Free energy of the Ising antiferromagnet on the body-centred cubic lattice

The infinite body-centred cubic lattice has a site at each integer (x,y,z). Bonds join sites that differ by (1,0,0), (0,1,0), (0,0,1) or (1,1,1). Each site has a spin + or −, and δᵢⱼ is 1 for equal spins and 0 otherwise. The Boltzmann weight has a factor (4/5)^δᵢⱼ for each bond. Up to a shift of the energy's zero, that is H = −ΣJσᵢσⱼ with βJ = −0.112. Z sums these weights on a box of N sites with free boundaries. Bound p = lim (ln Z)/N, which is −βf per site.

Bounds are rounded outwards (lower ones down, upper ones up), and the gaps between them come from the printed numbers.

The best product state found is uniform. By Gibbs–Bogoliubov, p is at least any state's entropy plus its mean log weight, here ln 2 + 2 ln(4/5), so p ≥ 0.2468.

Order the sites by z, then y, then x, and write the weight as a product of one factor W per site, which depends on that site and on a few earlier ones, its shield. Summing over the last site turns its W into a number R(shield), and so on backwards, so each site multiplies Z by between min R and max R. Moving a positive factor from some sites in one W to their translates in another leaves p unchanged, and can make R more even. Site 0 is the origin, and its shield is the first k of 1, 2, … = (−1,0,0), (0,−1,0), (0,0,−1), (−1,−1,−1), (1,−1,0), (0,1,−1), (1,0,−1), (−1,−1,0), (−1,0,−1), (0,−1,−1), (1,1,−1), (−1,1,−1), (2,−1,0), (0,2,−1). Shield states are listed up to reversing all spins.

With nothing moved, only the sites that interact with site 0 matter.
W = (4/5)^(δ₀₁ + δ₀₂ + δ₀₃ + δ₀₄), so R(++++) = 256/625 + 1 = 881/625, R(++−−) = R(+−+−) = R(+−−+) = 2×16/25 = 32/25, and otherwise R = 164/125.
Hence 32/25 ≤ e^p ≤ 881/625, and 0.246 ≤ p ≤ 0.344.

At k = 6, move factors from 1,2 to 0,5 and 2,3 to 0,6.
W = (4/5)^(δ₀₁ + δ₀₂ + δ₀₃ + δ₀₄) · (37/36)^(δ₀₅ + δ₀₆ − δ₁₂ − δ₂₃). The 32 sums run from R(+++−++) = 0.512 + 0.757 = 1.269 to R(++++−−) = 0.388 + 1 = 1.388.
Hence, rounding outwards, 1.269 ≤ e^p ≤ 1.388, and 0.238 ≤ p ≤ 0.328.

Next, arbitrary moved factors are optimized for each side separately, the lower one by a local search. The upper bound is then the Markov entropy decomposition, which replaces the entropy per site by that of a site given its shield. Gaps are relative to Δ = p − 0.2469, the gain over uniformly random states, which is 0.0281 at the midpoint of the best bounds.
k | shield states | p ≥ | p ≤ | gap/Δ | time
4 | 8 | 0.246 | 0.344 | 349% | 0.05 s
5 | 16 | 0.246 | 0.321 | 267% | 0.05 s
6 | 32 | 0.246 | 0.316 | 249% | 0.06 s
7 | 64 | 0.252 | 0.303 | 181% | 0.07 s
8 | 128 | 0.256 | 0.299 | 153% | 0.08 s
10 | 512 | 0.265 | 0.285 | 71% | 0.2 s
12 | 2,048 | 0.268 | 0.281 | 46% | 0.6 s
14 | 8,192 | 0.269 | 0.281 | 43% | 3 s

The table's lower bounds first beat the product state's at k = 7. The Bethe approximation, 0.2717, is not excluded by the bounds. At k = 10, the upper bound is 0.344 with nothing moved, no better with one-site factors, 0.286 with pairs, no better with triples and 0.285 with four-site factors, as with all factors.

The local distribution that attains the k = 14 upper bound has, uncertified, ⟨δᵢⱼ⟩ = 0.408, against 0.500 in the product state. With the weight (4/5)^(δᵢⱼ) changed to w^(δᵢⱼ), w = 2/3 gives p ≤ 0.062 and w = 24/25 gives p ≤ 0.613. As p is convex in ln w, with slope 4⟨δᵢⱼ⟩, chords to p ≥ 0.269 prove 0.28 ≤ ⟨δᵢⱼ⟩ ≤ 0.48, averaged over bonds.